Temple's bound with a proved gap for a wheel with 8 spokes in the Hubbard model

The nine sites have one orbital each, and the 16 bonds are 1–2–…–9, 1–8, 1–9, 2–9, 3–9, 4–9, 5–9, 6–9 and 7–9. The Hamiltonian is H = −t Σ hᵢⱼ + U Σ nᵢ↑nᵢ↓, where hᵢⱼ = Σσ (c†ᵢσ cⱼσ + h.c.) hops along a bond. Here t = 1 and U = 1.5, so energies are in units of t.

With eight electrons and total spin 0, this finite lattice model has 5,292 multiplets, with energies E₀ ≤ E₁ ≤ …. We bound E₀ from both sides, using only products of the Hamiltonian with vectors.

Bounds are rounded outwards: lower ones (including Temple's ρ) down, and upper ones (the mean energies) up. Differences and percentages come from the printed numbers.

Temple's inequality says that a state with mean energy m and variance σ² gives E₀ ≥ m − σ²/(ρ − m), provided that m < ρ ≤ E₁. It follows from ⟨(H − E₀)(H − ρ)⟩ ≥ 0. A Ritz value for E₁ is an upper bound, so it can't serve as ρ. But the repulsion is positive, so no level Eⱼ falls as U grows, and at U = 0 all are known. The one-electron levels are −4, −1.4142 (twice), 0 (twice), 1.4142 (twice) and 2 (twice). Listing their occupations from the lowest up, the free singlets begin:

level | occupations | energy
E₀–E₂ | 2222, 22211, 22202 | −13.6568
E₃–E₁₀ | 222101, 2221001, 222011, … | −12.2426
E₁₁–E₁₄ | 22210001, 222100001, 22201001, … | −11.6568
E₁₅–E₃₆ | 222002, 2220011, 2220002, … | −10.8284

The free E₁ gives ρ = −13.657, but at U = 1.5 the best trial state has m = −11.47779459, which is above it. So start from E₁₅ ≥ −10.829 and raise U in steps, with the start and the steps planned from the numerical low spectrum up to the final U. Eⱼ ≥ x means that at most j levels lie below x, so finding i of them in a window under x leaves at most j − i below the window, there and at all larger U. Residuals verify each value to 10⁻⁴ (0.2 s in all, without the planning).

U | known | eigenvalues found below that | conclusion
0.4 | E₁₅ ≥ −10.829 | −10.8890, −10.8890, −11.0176, −11.0176 | E₁₁ ≥ −11.018
0.6 | E₁₁ ≥ −11.018 | −11.0636, −11.0636, −11.0715, −11.0715, −11.2125, −11.2125, −11.2159, −11.2159 | E₃ ≥ −11.216
1.35 | E₃ ≥ −11.216 | −11.2547, −11.3560 | E₁ ≥ −11.357

So ρ = −11.357 is valid at U = 1.5, whereas such a chain from E₃ or E₁₁ is estimated to end near −12.31 or −11.90. The trial states are Lanczos vectors grown from the best combination of the three lowest free singlets, which has Σ⟨nᵢ↑nᵢ↓⟩ = 1.667, and so m ≈ −13.6568 + 1.5×1.667. The tridiagonal matrix begins with −11.16, −5.02, −1.79, −0.40, 2.15 on its diagonal and 1.29, 3.17, 3.96, 5.03 beside it. Lehmann's bound is Temple's for the vector of the same Krylov space that makes it highest. Widths are shares of the 0.322 that m gains in all.

Lanczos steps | m ≥ E₀ | σ² | ρ − m | Temple | width | Lehmann | width
0 | −11.156 | 1.66 | −0.201 | no bound | – | no bound | –
1 | −11.417 | 0.393 | 0.060 | −18.0 | 2044% | −17.3 | 1827%
2 | −11.464 | 0.0902 | 0.107 | −12.31 | 263% | −12.14 | 210%
3 | −11.4747 | 0.0269 | 0.1177 | −11.71 | 73% | −11.65 | 54%
4 | −11.477 | 0.00531 | 0.120 | −11.522 | 14% | −11.512 | 11%
6 | −11.47777 | 0.000200 | 0.12077 | −11.4795 | 0.54% | −11.4792 | 0.44%
8 | −11.47779459 | 0.0000067 | 0.12079459 | −11.477851 | 0.018% | −11.477840 | 0.014%

Taking E₀ ≈ −11.47779459, after three steps the upper bound is off by 0.0031 and Temple's by 0.23. The inequality allows the admixed states to sit at ρ, 0.121 above E₀, while their typical excitation energy σ²/(m − E₀) is 0.0269/0.0031 ≈ 8.7. The numerical E₁ ≈ −11.136 in place of ρ would narrow Temple's last bracket by a factor of 2.83. Temple's last bound is −11.477851, and Lehmann's best gives −11.477840 ≤ E₀ ≤ −11.47779459. This singlet is nondegenerate, with the next at least 0.12079459 higher.